The total spin of the ground state of a Heisenberg magnet on a ring of eight sites

Site i has spin sᵢ and spin vector Sᵢ (ħ = 1). How large can the total spin of a ground state be, and how much does a larger spin cost?
  (a) H = S₁·S₂ + S₁·S₈ + S₂·S₃ + S₃·S₄ + S₄·S₅ + S₅·S₆ + S₆·S₇ + S₇·S₈, with all spins 1/2
  (b) H = 3S₁·S₂ + 2S₁·S₈ + 2S₂·S₃ + 3S₃·S₄ + 2S₄·S₅ + 3S₅·S₆ + S₆·S₇ + 3S₇·S₈, with all spins 1/2

Bounds are rounded outwards (lower ones down, upper ones up). Percentages come from the rounded numbers as printed.

(a) First take −3a + 4b + 2c − d, where a = (1,2)(3,4)(5,6)(7,8), b = (1,8)(2,3)(4,5)(6,7), c = (1,2)(3,4)(5,8)(6,7), d = (1,4)(2,8)(3,5)(6,7) are products of singlets (↑↓ − ↓↑)/√2. Between two of them, Sᵢ·Sⱼ is −3/4 or 3/4 times the overlap if their bonds link i to j in an odd or even number of steps, and otherwise 0. So
  ⟨a|H|a⟩ = (3/4)(−1 − 1 − 1 − 1) = −3
  ⟨a|b⟩ = −1/8, ⟨a|H|b⟩ = (−3/32)(−1 − 1 − 1 − 1 − 1 − 1 − 1 − 1) = 3/4
  ⟨a|c⟩ = −1/2, ⟨a|H|c⟩ = (−3/8)(−1 − 1 − 1 − 1 − 1) = 15/8
  ⟨a|d⟩ = −1/8, ⟨a|H|d⟩ = (−3/32)(−1 + 1 − 1 − 1 + 1 − 1 − 1 − 1) = 3/8
  ⟨b|H|b⟩ = (3/4)(−1 − 1 − 1 − 1) = −3
  ⟨b|c⟩ = 1/4, ⟨b|H|c⟩ = (3/16)(−1 − 1 − 1 − 1 − 1 − 1) = −9/8
  ⟨b|d⟩ = 1/4, ⟨b|H|d⟩ = (3/16)(1 − 1 − 1 + 1 − 1 − 1) = −3/8
  ⟨c|H|c⟩ = (3/4)(−1 − 1 − 1) = −9/4
  ⟨c|d⟩ = 1/4, ⟨c|H|d⟩ = (3/16)(−1 + 1 − 1 − 1 + 1 − 1) = −3/8
  ⟨d|H|d⟩ = (3/4)(−1) = −3/4
and ⟨H⟩ = [9·(−3) − 24·(3/4) − 12·(15/8) + 6·(3/8) + 16·(−3) + 16·(−9/8) − 8·(−3/8) + 4·(−9/4) − 4·(−3/8) − 3/4]/[9 − 24·(−1/8) − 12·(−1/2) + 6·(−1/8) + 16 + 16·(1/4) − 8·(1/4) + 4 − 4·(1/4) + 1] = −546/157 ≤ −3.4777.

Two groups of sites whose spins add up to p and q have, at total spin S, a scalar product of at least [S(S+1) − p(p+1) − q(q+1)]/2. When a block's field μ equals one of its allowed values of S, S(S+1)/2 − μS is least there. A multiplet of spin 2 or more has a member with Σᵢ Sᵢᶻ ≥ 2. On it, write H as the sum of the left sides in
  S₁·S₂ − (S₁ + S₂)ᶻ ≥ (2 − 2·(3/4))/2 − 1 = −3/4
  S₁·S₈ − (S₁ + S₈)ᶻ ≥ −3/4
  S₂·S₃ − (S₂ + S₃)ᶻ ≥ −3/4
  S₃·S₄ − (S₃ + S₄)ᶻ ≥ −3/4
  S₄·S₅ − (S₄ + S₅)ᶻ ≥ −3/4
  S₅·S₆ − (S₅ + S₆)ᶻ ≥ −3/4
  S₆·S₇ − (S₆ + S₇)ᶻ ≥ −3/4
  S₇·S₈ − (S₇ + S₈)ᶻ ≥ −3/4
  2Σᵢ Sᵢᶻ ≥ 4
The shared terms add up: −1 − 1 + 2 = 0 for S₁ᶻ, S₂ᶻ, S₈ᶻ, S₃ᶻ, S₄ᶻ, S₅ᶻ, S₆ᶻ, S₇ᶻ. So its energy is at least −2.

Every ground state therefore has spin at most 1, and reaching spin 2 costs at least −2 + 546/157 = 232/157 ≥ 1.4777. Numerically (uncertified) the two energies are −3.651 and −1.802, so that is 80% of the true cost.

(b) First take 4a − b − c − d, where a = (1,2)(3,4)(5,6)(7,8), b = (1,2)(3,6)(4,5)(7,8), c = (1,4)(2,3)(5,6)(7,8), d = (1,8)(2,7)(3,4)(5,6). So
  ⟨a|H|a⟩ = (3/4)(−3 − 3 − 3 − 3) = −9
  ⟨a|b⟩ = −1/2, ⟨a|H|b⟩ = (−3/8)(−3 − 3 − 2 − 3 − 3) = 21/4
  ⟨a|c⟩ = −1/2, ⟨a|H|c⟩ = (−3/8)(−3 − 2 − 3 − 3 − 3) = 21/4
  ⟨a|d⟩ = −1/2, ⟨a|H|d⟩ = (−3/8)(−3 − 2 − 3 − 3 − 3) = 21/4
  ⟨b|H|b⟩ = (3/4)(−3 − 2 − 3) = −6
  ⟨b|c⟩ = 1/4, ⟨b|H|c⟩ = (3/16)(−3 − 2 − 3 − 2 − 3 − 3) = −3
  ⟨b|d⟩ = 1/4, ⟨b|H|d⟩ = (3/16)(−3 − 2 − 3 − 2 − 3 − 3) = −3
  ⟨c|H|c⟩ = (3/4)(−2 − 3 − 3) = −6
  ⟨c|d⟩ = 1/4, ⟨c|H|d⟩ = (3/16)(−3 − 2 − 2 − 3 − 3 − 3) = −3
  ⟨d|H|d⟩ = (3/4)(−2 − 3 − 3) = −6
and ⟨H⟩ = [16·(−9) − 8·(21/4) − 8·(21/4) − 8·(21/4) − 6 + 2·(−3) + 2·(−3) − 6 + 2·(−3) − 6]/[16 − 8·(−1/2) − 8·(−1/2) − 8·(−1/2) + 1 + 2·(1/4) + 2·(1/4) + 1 + 2·(1/4) + 1] = −612/65 ≤ −9.4153.

A multiplet of spin 2 or more has a member with Σᵢ Sᵢᶻ ≥ 2. On it, write H as the sum of the left sides in
  −S₆ᶻ ≥ −1/2
  −S₇ᶻ ≥ −1/2
  3[S₁·S₂ − (S₁ + S₂)ᶻ] ≥ 3[(2 − 2·(3/4))/2 − 1] = −9/4
  2[S₁·S₈ − (S₁ + S₈)ᶻ] ≥ 2[(2 − 2·(3/4))/2 − 1] = −3/2
  2[S₂·S₃ − (S₂ + S₃)ᶻ] ≥ −3/2
  3[S₃·S₄ − (S₃ + S₄)ᶻ] ≥ −9/4
  2[S₄·S₅ − (S₄ + S₅)ᶻ] ≥ −3/2
  3[S₅·S₆ − (S₅ + S₆)ᶻ] ≥ −9/4
  S₆·S₇ − (S₆ + S₇)ᶻ ≥ −3/4
  3[S₇·S₈ − (S₇ + S₈)ᶻ] ≥ −9/4
  5Σᵢ Sᵢᶻ ≥ 10
Here −1 − 3 − 1 + 5 = 0 for S₆ᶻ; −1 − 1 − 3 + 5 = 0 for S₇ᶻ; −3 − 2 + 5 = 0 for S₁ᶻ, S₂ᶻ, S₄ᶻ; −2 − 3 + 5 = 0 for S₈ᶻ, S₃ᶻ, S₅ᶻ. So its energy is at least −21/4 = −5.25.

Every ground state therefore has spin at most 1, and reaching spin 2 costs at least −21/4 + 612/65 = 1083/260 ≥ 4.1653. Numerically the two energies are −9.508 and −4.426, so that is 82% of the true cost.